Temple's bound by hand for the lowest S level of charges −2, −1, +6 with masses 2, 1, ∞

Particles 1, 2 and 3 have charges −2, −1, +6 and masses 2, 1, ∞, and move in continuous space. With ħ = 1,
H = p₁²/4 + p₂²/2 − 12/r₁ − 6/r₂ + 2/r₁₂,
where r₁ and r₂ are measured from particle 3.
The S sector has L = 0 and even parity. Its continuum starts at E∞ = −144, the 1s energy of the pair (1, 3). Enclose its lowest level E₁ with a single exponential, relative to the binding energy B = E∞ − E₁.

Bounds are rounded outwards (lower ones down, upper ones up). Gaps and the final percentages come from the printed numbers.

The next level. Removing the positive term 2/r₁₂ lowers the first levels to −162 (1s1s), −148.5 (1s2s) and −146 (1s3s). On 1s1s and 1s2s, r₁₂ has the matrix D ≈ [0.25983, −0.091138; −0.091138, 1.0025], and by Cauchy–Schwarz 1/r₁₂ is at least the operator that is D⁻¹ on them and 0 elsewhere (Bazley's projection). Adding 2D⁻¹ to their energies gives [−154.049, 0.723; 0.723, −146.439], with eigenvalues −154.117 and −146.371. 1s3s and the higher states stay put, so, rounding down, E₂ ≥ −146.38. With no level in between, (H − E₁)(H + 146.38) ≥ 0, which is Temple's E₁ ≥ ⟨H⟩ − σ²/(−146.38 − ⟨H⟩) for a state with ⟨H⟩ < −146.38 and variance σ².

An uncorrelated function. Take φ = exp(−24r₁ − 4r₂), with θᵢ the angle at particle i:
Hφ/φ = −152 − 2/r₂ + 2/r₁₂.
Here ⟨1/r₂⟩ = 4 and ⟨1/r₁₂⟩ = 1320/343, so ⟨H⟩ ≈ −152.000 − 8.000 + 7.697 = −152.303, which rounds up to −152.30. Also ⟨1/r₁₂²⟩ = 42624/1225 − (165888/42875) ln(6) ≈ 27.863, ⟨1/r₂²⟩ = 32 and ⟨1/(r₂r₁₂)⟩ = 1248/49. The covariances of 1/r₂ and 1/r₁₂ are
[16.0, 10.1; 10.1, 13.1].
Weighted by the coefficients in Hφ/φ, the diagonal gives 64.0 + 52.4 and the cross terms −80.8, so σ² ≈ 35.6. Subtracting 35.6/5.92 gives −158.32 ≤ E₁ ≤ −152.30.

A correlated function. Take φ = exp(−24r₁ − 5r₂ + 0.45r₁₂):
Hφ/φ ≈ −156.652 − 1/r₂ + 1.325/r₁₂ + 5.4 cos θ₁ + 2.25 cos θ₂.
Here ⟨1/r₂⟩ ≈ 4.571, ⟨1/r₁₂⟩ ≈ 4.316, ⟨cos θ₁⟩ ≈ 0.1986 and ⟨cos θ₂⟩ ≈ 0.9531, so ⟨H⟩ ≈ −156.652 − 4.571 + 5.719 + 1.072 + 2.144 = −152.288, which rounds up to −152.28. The covariances of 1/r₂, 1/r₁₂, cos θ₁ and cos θ₂ are
[21.19, 12.27, 0.5114, −0.3283; 12.27, 15.90, −0.05685, −0.2729; 0.5114, −0.05685, 0.3223, −0.01137; −0.3283, −0.2729, −0.01137, 0.01726].
Weighted by the coefficients in Hφ/φ, the diagonal gives 21.2 + 27.9 + 9.4 + 0.09 and the cross terms −39.3, so σ² ≈ 19.3. Subtracting 19.3/5.9 gives −155.56 ≤ E₁ ≤ −152.28.

For scale, a separate calculation with 91 Hylleraas terms gives −152.3795 ≤ E₁ ≤ −152.3752, whose upper end gives B ≈ 8.38. These are several choices of exp(−αr₁ − βr₂ + γr₁₂), some tuned on a coarse grid:
choice | α, β, γ | E₁ ≤ | σ² | E₁ ≥ | gap/B
hydrogenic | 24, 6, 0 | −150.86 | 103 | −173.9 | 2.7
tuned for ⟨H⟩ at γ = 0 | 24, 4.2, 0 | −152.32 | 35.68 | −158.33 | 0.72
tuned for Temple at γ = 0 | 24, 4, 0 | −152.30 | 35.6 | −158.32 | 0.72
tuned for ⟨H⟩ | 24, 4.4, 0.2 | −152.34 | 25.2 | −156.57 | 0.50
tuned for Temple | 24, 5, 0.45 | −152.28 | 19.3 | −155.56 | 0.39
exact cusps | 24, 6, 4/3 | −151.92 | 79.1 | −166.2 | 1.7

One more term, ψ = (1 + t f) exp(−24r₁ − 5r₂ + 0.45r₁₂), with t chosen for the lower bound:
f | t | E₁ ≤ | σ² | E₁ ≥ | gap/B
r₁₂² | −0.24 | −152.22 | 17.3 | −155.19 | 0.35
r₁r₂ cos θ₃ | 0.74 | −152.30 | 15.06 | −154.85 | 0.30
r₂² | 1.7 | −152.13 | 16.5 | −155.00 | 0.34
The table leaves out f = r₁₂, (r₁ − r₂)², r₁r₂, r₁, r₂ and (r₁₂ − r₂), each of which removes under 3% of the lower bound's error. For f = r₁r₂ cos θ₃, in Lehmann's form, E₁ ≥ −146.38 + ‖(H + 146.38)ψ‖²/⟨ψ|H + 146.38|ψ⟩ ≈ −146.38 − (54.20 − 10.81t + 7.210t²)/(5.908 + 0.04663t − 0.03713t²), which at t = 0.74 is at least −154.85.

Measured from −152.3752, that function's upper bound is 0.90% of B higher and its lower bound 30% lower, against 110% without repulsion. Bazley's small matrix itself gives E₁ ≥ −154.12, which is 21% lower, and so beats every Temple bound from these one- and two-term functions.